Bazley's bounds for two anyons with statistics parameter 1/3 in a trap, with inverse-quartic repulsion

Two anyons in a plane gain the phase exp(iπα), α = 1/3, on exchange, and their wavefunction vanishes at contact. They have H = ½(p₁² + p₂² + r₁² + r₂²) + V in oscillator units, with V = 10/r⁴ at distance r. E is the second level with relative angular momentum 2 + α and an unexcited centre of mass.

Bounds are rounded outwards (lower ones down, upper ones up). Gaps and other percentages come from the printed numbers.

Write the state as f(r) times the free r^(7/3) exp(−r²/4). On f, H = 13/3 + K + V, and means ⟨…⟩ have the weight r^(17/3) exp(−r²/2). Here Krᵏ = k rᵏ − k(k + 14/3) rᵏ⁻², so Kr² = −40/3 + 2r². ⟨Krᵏ⟩ = 0 gives ⟨r⁻⁴⟩ = 9/112, ⟨r⁻²⟩ = 3/14, ⟨r²⟩ = 20/3, ⟨r⁴⟩ = 520/9, ⟨r⁶⟩ = 16640/27 and ⟨r⁸⟩ = 632320/81.

K has eigenfunctions f₀ = 1 and f₁ = 1 − (3/20)r², at 0 and 2, and ⟨f₁²⟩ = ⟨1 − (3/10)r² + (9/400)r⁴⟩ = 1 − 2 + 13/10 = 3/10. If P projects on the first n, Schwarz's inequality gives Bazley's V ≥ P(PV⁻¹P)⁻¹P. K plus this smaller operator is an n × n matrix with all other levels untouched, so its levels are lower bounds. V⁻¹ = r⁴/10 needs
⟨f₀|r⁴|f₀⟩ = ⟨r⁴⟩ = 520/9
⟨f₀|r⁴|f₁⟩ = ⟨r⁴ − (3/20)r⁶⟩ = 520/9 − 832/9 = −104/3
⟨f₁|r⁴|f₁⟩ = ⟨r⁴ − (3/10)r⁶ + (9/400)r⁸⟩ = 520/9 − 1664/9 + 7904/45 = 728/15.
Normalized, V⁻¹ ≈ [[5.778, −6.329], [−6.329, 16.18]], which is inverted before rounding.
For n = 2, inverting and adding K gives [[0.303, 0.118], [0.118, 2.108]], with second eigenvalue 1.2055 + √(0.9025² + 0.118²) ≈ 2.116 < 4, so E − 13/3 ≥ 2.115.

From above, ⟨1/r⁴ − (3/20)/r²⟩ = 9/112 − 9/280 = 27/560 and ⟨1/r⁴ − (3/10)/r² + 9/400⟩ = 9/112 − 9/140 + 9/400 = 27/700 give the Ritz matrix [[0.804, 0.880], [0.880, 3.286]], with second eigenvalue 2.045 + √(1.241² + 0.880²) ≈ 3.566. Here are the bounds on E − 13/3, with gaps relative to V's shift of this level, about 0.594.
n | lower | upper | gap
2 | 2.115 | 3.567 | 244%
3 | 2.266 | 2.723 | 77%
4 | 2.387 | 2.646 | 44%
8 | 2.563 | 2.597 | 5.7%
16 | 2.5929 | 2.5944 | 0.25%
32 | 2.59400 | 2.59419 | 0.032%
The last step divides the gap by 0.25/0.032 ≈ 7.8, and 44% of the rest is the lower bound's, measured from the middle of the final enclosure. Inner projections and Rayleigh–Ritz on 24 powers of r, odd ones included (0.24 s), give 2.59408369 ≤ E − 13/3 ≤ 2.59408386. Altogether 6.92741702 ≤ E ≤ 6.92741720.